Sum-rule bounds on the polarizability of Ga₂

Ga₂ has a bond of 3.05 Å along z. Ĥ is the Coulomb Hamiltonian of 6 electrons (56 more are frozen) in 6 orbitals: 7σg² 7σu² 8σg² of Hartree–Fock (RHF) in aug-cc-pVDZ, and the 3 virtual combinations spanning their coupled response to an electric field along z. Its rounded integrals define a finite-basis problem, not the continuum one. Energies are in Eh, with totals counted from E(RHF) = −3846.389 Eh. The Fock levels are 7σg −0.475, 7σu −0.383, 8σg −0.188, v₁ 0.076, v₂ 0.203 and v₃ 0.411. Percentages are uncertified weights of vectors in excitations i → a of the RHF determinant (only the largest are listed).

ψ is the lowest of 92 ¹Ag states (in D₂h). An excited state n, at ω above it, has strength s = |⟨n|Z|ψ⟩|², where Z sums the electrons' coordinates. Bound α_zz = 2Σs/ω in atomic units, from the sums m_k = Σsωᵏ, which are expectation values in ψ, and a sharp floor under ω. Bounds are rounded outwards. Widths are taken from the printed bounds; other table entries, intermediate steps and diagnostics use unrounded values.

Z takes ψ into 83 excited ¹B₁u states, as 92% 8σg → v₁. The lowest (93% 8σg → v₁) has ω ≥ Δ = 0.136. Both ψ and Δ come from an untimed diagonalization, and are then verified. The sums are m₀ = 18.0824, m₁ = 2.68478, m₂ = 0.479896 and m₃ = 0.132172. Putting every ω at Δ gives Unsöld's α_zz ≤ 2m₀/Δ = 36.165/0.136 ≈ 266. The mean is a₁ = m₁/m₀ = 0.14847, so by convexity α_zz ≥ 36.165/0.14847 ≈ 243. With the variance b₁² = m₂/m₀ − a₁² ≈ 0.004495, the worst case is a 2×2 matrix with elements a₁, b₁ and a* that has one level at Δ. That needs a* = 0.136 + 0.004495/(0.14847 − 0.136) ≈ 0.496, so α_zz ≤ 36.165/(0.14847 − 0.004495/0.4963) ≈ 260. From m₃ the true element is a₂ ≈ 0.6011, and 36.165/(0.14847 − 0.004495/0.6011) > 256.4 is a lower bound again. In general the sums through m_2k fix k Lanczos steps, and α_zz = 2m₀/(a₁ − b₁²/(a₂ − b₂²/…)). As the derivatives of 1/ω alternate in sign, this is too low when cut off after a_k (Gauss), and too high when closed by the a* that puts a pole at Δ (Radau):
k | a_k | b_k | a* | α_zz ≥ | ≤ | width/middle
1 | 0.1485 | 0.06704 | 0.4963 | 243 | 260 | 6.8%
2 | 0.6011 | 0.2564 | 0.7635 | 256.4 | 258.8 | 0.93%
3 | 0.9710 | 0.3445 | 0.7077 | 258.23 | 258.66 | 0.17%
4 | 1.069 | 0.4103 | 0.6024 | 258.49 | 258.61 | 0.046%
5 | 1.145 | 0.4990 | 0.5949 | 258.540 | 258.578 | 0.015%

The 5 steps take 0.7 ms. At k = 2, Gauss puts the rounded strengths 17.71 at 0.139 and 0.37 at 0.611, and Radau 17.38 at 0.136, 0.66 at 0.424 and 0.04 at 0.953. The uncertified spectrum's main lines are 17.4 at 0.136 (93% 8σg → v₁), 0.208 at 0.328 (38% 7σg → v₁) and 0.263 at 0.464 (64% 8σg → v₃). Radau's pole at Δ gives 99% of its bound, and the real level 99% of α_zz. The upper side has 10% of the unrounded slack. The oscillator strengths sum to 2m₁ = 5.37, against 6 active electrons.

For comparison, coupled Hartree–Fock with all electrons and all of aug-cc-pVDZ gives α_zz = 241 (uncertified). At a frequency ν < 0.136, 2/ω becomes 1/(ω − ν) + 1/(ω + ν). At k = 5, the ν² coefficient of α_zz lies in [13774, 13794], and α_zz(ν) in:
ν | k = 1 | k = 2 | k = 5
0.041 | [263, 286] | [280.9, 284.4] | [283.997, 284.078]
0.082 | [350, 407] | [393, 405] | [403.68, 404.16]
0.12 | [702, 1164] | [1014, 1158] | [1141, 1154]

Changing Ga–Ga from 3.05 Å, with new orbitals:
Ga–Ga | Δ | m₀ | a₁ | b₁ | α_zz at k = 1 | at k = 5
2.70 Å | 0.145 | 16.28 | 0.1658 | 0.0818 | [196, 215] | [213.854, 213.891]
3.60 Å | 0.119 | 20.51 | 0.1333 | 0.0667 | [307, 334] | [331.03, 331.15]
4.10 Å | 0.105 | 22.35 | 0.1249 | 0.0712 | [357, 404] | [398.92, 399.11]
4.90 Å | 0.091 | 24.90 | 0.1177 | 0.0767 | [423, 505] | [499.48, 499.60]

So α_zz rises at each step from 2.70 Å to 4.90 Å.